Two electrons in a triple well, in one dimension

Two electrons (ħ = m = 1) move in the continuum on the whole line, in the potential v(x) = −5 exp(−(x + 2)²/0.5625) − 5 exp(−x²/0.5625) − 4.5 exp(−(x − 2)²/0.5625). They have the softened Coulomb repulsion w(r) = 0.5/√(r² + 1). E is the lowest singlet, and E′ the lowest triplet.

Bounds, including those on v, orbital energies and Onsager's cost, are rounded outwards (lower ones down, upper ones up). Gaps and the percentage recovered come from the printed numbers.

Cutting the line at ±6 with Neumann conditions can only lower E, and v ≥ −0.001 outside. With one or two electrons out there, their repulsion dropped and the rest bounded as below, the energy is at least −3.471 − 0.001 = −3.472 or −2 × 0.001 = −0.002. So a lower bound for |x| < 6 holds on the whole line, up to −3.472.

Inside the cuts, orbitals 1 to 3 have energies of at least −3.471, −3.183, −2.827. Dropping w gives E ≥ −2 × 3.471 = −6.942.

Onsager: w is positive definite, so the two electrons with countercharges 0.8, 1 and 0.2 at −2, 0 and 2 have energy ≥ 0, self-terms included. In place of their repulsion, v gains 0.8w(|x + 2|) + w(|x|) + 0.2w(|x − 2|), at a cost of ½(2 + 0.8² + 1² + 0.2²)w(0) + w(2) + 0.16w(4) ≤ 1.164. The new levels inside the cuts give E ≥ −2 × 2.813 − 1.164 = −6.790, recovering 47% of w's effect (about 0.322).

A preliminary trial state gives E ≤ −6.61. Bazley's inequality w ≥ P[P(w + c)⁻¹P]⁻¹P − c holds for any projection P and shift c > 0. If P keeps the orbital products with energy under the cutoff −6.61 + c, all others stay at or above −6.61, and a finite matrix gives the bound. For the orbitals (1,1) alone, ⟨w⟩ ≈ 0.342 would become 1/1.212 − 0.5 ≈ 0.325 at c = 0.5. The cutoff −6.11 keeps (1,1), (1,2), (1,3) and (2,2), where 1/(w + 0.5) ≈ [[1.212, 0.029, 0.078, −0.133], [0.029, 1.130, −0.085, −0.065], [0.078, −0.085, 1.376, −0.061], [−0.133, −0.065, −0.061, 1.265]]. From unrounded entries and orbital energies, H becomes [[−6.603, −0.020, −0.045, 0.085], [−0.020, −6.260, 0.059, 0.046], [−0.045, 0.059, −6.063, 0.034], [0.085, 0.046, 0.034, −6.062]], which gives −6.622. The final trial state's main configurations in the first eight orbitals have these uncertified weights.
orbitals | energy | in that matrix's lowest state | in the final trial state
(1,1) | −2 × 3.471 = −6.942 | 0.9641 | 0.9631
(2,2) | −2 × 3.183 = −6.366 | 0.0253 | 0.0255
(1,3) | −3.471 − 2.827 = −6.298 | 0.0068 | 0.0071
(1,2) | −3.471 − 3.183 = −6.654 | 0.0037 | 0.0036
(2,3) | −3.183 − 2.827 = −6.010 | left out | 0.0002
all others | – | 0.0001 | 0.0005

Rayleigh–Ritz with walls at ±6 gives upper bounds, and gaps are relative to w's effect, 0.322.
c | cutoff | Neumann states | lower | upper | gap | time
0.5 | −6.11 | 4 | −6.6214 | −6.6186 | 0.87% | 20 ms
3 | −3.61 | 10 | −6.61963 | −6.61941 | 0.068% | 20 ms
5 | −1.61 | 27 | −6.619558 | −6.619497 | 0.019% | 30 ms
10 | 3.39 | 87 | −6.6195419 | −6.6195364 | 0.0017% | 30 ms
Neumann cuts at ±3 give −6.731 inside and −4.366 outside, and walls there give −6.542. Neumann cuts at ±4 give −6.621 inside and −3.476 outside, and walls there give −6.618. Altogether −6.6195419 ≤ E ≤ −6.6195364.

The same method encloses the other state.
state | bound without w (inside the cuts) | main orbitals and weight | lower | upper | minus E
lowest triplet | −6.654 | (1,2), 99% | −6.4351040 | −6.4351019 | [0.1844324, 0.1844400]

Other repulsions give:
w | E | E′ − E
0.05/√(r² + 1) | [−6.90645, −6.90644] | [0.27564, 0.27567]
0.125/√(r² + 1) | [−6.85625, −6.85624] | [0.25857, 0.25859]
0.25/√(r² + 1) | [−6.77468, −6.77467] | [0.23178, 0.23180]
0.75/√(r² + 1) | [−6.47498, −6.47497] | [0.14499, 0.14501]